Replacing the long-range repulsion in a C₁₂H₁₀ hydrocarbon with one square and one hexagon by a short-range lower bound

The molecule is C₁₂H₁₀, with the SMILES C=CC(=C)c1ccc2c(c1)C=C2. Its 12 carbons, numbered in that order, have one π orbital each, and the 13 bonds are 1–2–3–4, 5–6–7–8–9–10, 11–12, 3–5, 5–10, 8–12 and 9–11. The Hamiltonian is H = −t Σ hᵢⱼ + U Σ nᵢ↑nᵢ↓ + Σ Vᵢⱼ(nᵢ − 1)(nⱼ − 1), where hᵢⱼ = Σσ (c†ᵢσ cⱼσ + h.c.) hops along a bond. Here t = 2.4 eV and U = 11.13 eV. The geometry is idealized as flat, with bonds of 1.4 Å, regular rings, radial bonds from the rings and 120° angles in the chains; 1–2–3–5 and 2–3–5–10 are trans. The last sum has each pair of atoms once. At r Å apart, Vᵢⱼ is the Mataga–Nishimoto form U/(1 + Ur/14.4) rounded to 0.01 eV, which at the shortest distances gives 5.35 eV at 1.40 Å, 4.40 eV at 1.98 Å and 3.87 eV at 2.425 Å.

E₀ is the lowest energy of this finite Pariser–Parr–Pople model with 12 π electrons. How much of the repulsion can a short-range model keep, while staying below it as an operator?

Bounds are rounded outwards (lower ones down, upper ones up), and the uniform repulsion W is rounded down. Errors come from the printed numbers.

Up to one-body terms the repulsion is ½Σᵢⱼ Vᵢⱼnᵢnⱼ, with Vᵢᵢ = U. Some of its rows are:
atom 1: 11.13, 5.35, 3.87, 3.52, 2.88, 2.62, 2.09, 1.87, 1.95, 2.34, 1.64, 1.59
atom 2: 5.35, 11.13, 5.35, 3.87, 3.87, 3.52, 2.62, 2.27, 2.34, 2.88, 1.91, 1.87
atom 3: 3.87, 5.35, 11.13, 5.35, 5.35, 3.87, 2.88, 2.62, 2.88, 3.87, 2.26, 2.13
atom 4: 3.52, 3.87, 5.35, 11.13, 3.87, 2.88, 2.34, 2.27, 2.62, 3.52, 2.13, 1.94
atom 5: 2.88, 3.87, 5.35, 3.87, 11.13, 5.35, 3.87, 3.52, 3.87, 5.35, 2.81, 2.68
atom 6: 2.62, 3.52, 3.87, 2.88, 5.35, 11.13, 5.35, 3.87, 3.52, 3.87, 2.68, 2.81

Put xᵢ = nᵢ − 1, so that Σxᵢ = 0; all eigenvalues below are on such neutral vectors. If V − W is positive semidefinite on them, dropping ½x·(V − W)x can only lower the energy. This is Onsager's argument, and it leaves the repulsion W and a one-body potential. The simpler model's ground state, tried in the full H, also gives an upper bound. A uniform on-site W can be as large as V's least eigenvalue, 4.454 eV, whose charge pattern is (0.06, −0.15, 0.30, −0.12, −0.43, 0.30, −0.28, 0.40, −0.41, 0.34, 0.21, −0.20). With W = 4.45 eV, the dropped term's mean in H's numerical ground state is spread over V's eigenvectors as follows.

eigenvalue v | ⟨x²⟩ along it | ½(v − 4.45)⟨x²⟩
4.454 | 0.5852 | 0.001
4.687 | 0.4873 | 0.058
5.151 | 0.4699 | 0.165
5.237 | 0.4492 | 0.177
5.928 | 0.4000 | 0.296
6.213 | 0.3760 | 0.331
6.888 | 0.2595 | 0.316
7.721 | 0.1560 | 0.255
9.740 | 0.1589 | 0.420
10.825 | 0.1054 | 0.336
17.567 | 0.0433 | 0.284

A small semidefinite program then chooses, for each of three ranges, a W that is positive semidefinite on neutral vectors and makes that mean nearly least, and V − W ⪰ 0 is checked exactly after rounding. The longest-ranged W is not shown. The table has each entry where some W isn't 0.

atom or pair | V | W on-site | W up to one bond
1 | 11.13 | 7.14 | 7.21
2 | 11.13 | 3.41 | 6.38
3 | 11.13 | 4.90 | 5.90
4 | 11.13 | 4.67 | 6.80
5 | 11.13 | 3.08 | 5.40
6 | 11.13 | 5.56 | 6.39
7 | 11.13 | 4.12 | 6.85
8 | 11.13 | 4.72 | 5.87
9 | 11.13 | 2.98 | 6.25
10 | 11.13 | 5.91 | 6.18
11 | 11.13 | 6.06 | 6.65
12 | 11.13 | 4.11 | 6.35
1–2 | 5.35 | 0 | 1.21
2–3 | 5.35 | 0 | 0.76
3–4 | 5.35 | 0 | 0.82
3–5 | 5.35 | 0 | 0.57
5–6 | 5.35 | 0 | 0.62
5–10 | 5.35 | 0 | 0.58
6–7 | 5.35 | 0 | 1.30
7–8 | 5.35 | 0 | 1.00
8–9 | 5.35 | 0 | 0.64
8–12 | 5.35 | 0 | 0.64
9–10 | 5.35 | 0 | 1.04
9–11 | 5.35 | 0 | 0.90
11–12 | 5.35 | 0 | 1.07

Each interacting model's energy is certified by Barta's inequality in Lieb's cone of spin-reflection-positive states, in about 4.5 s. The best determinant found, which breaks spin symmetry with |n↑ − n↓| up to 0.73, gives −19.928 eV, which is 2.486 eV above the last row's upper bound. Errors are measured from that bound, as shares of this correlation energy.

W | largest eigenvalue of V − W | dropped term's mean in H's state | Σ⟨nᵢ↑nᵢ↓⟩ in the simpler model | E₀ ≥ | E₀ ≤ | lower bound's error
none (Hartree) | 17.57 | 10.406 | 3.00 | −36.626 | −18.311 | 572%
uniform on-site | 13.12 | 2.639 | 2.06 | −25.411 | −21.984 | 121%
on-site | 12.94 | 2.294 | 2.00 | −25.024 | −22.030 | 105%
up to one bond | 9.51 | 0.843 | 1.84 | −23.317 | −22.347 | 36%
up to two bonds | 7.96 | 0.434 | 1.79 | −22.869 | −22.391 | 18%
all of V | 0.00 | 0.000 | 1.75 | −22.415 | −22.414 | –

Cutting V off in the fluctuations x, while keeping the one-body potential, isn't safe. Taking U alone or U and the bonds' Vᵢⱼ as W leaves least eigenvalues of −6.68 and −8.40 eV in V − W, and gives energies of about −15.500 and −23.631 eV, the first of which is above E₀.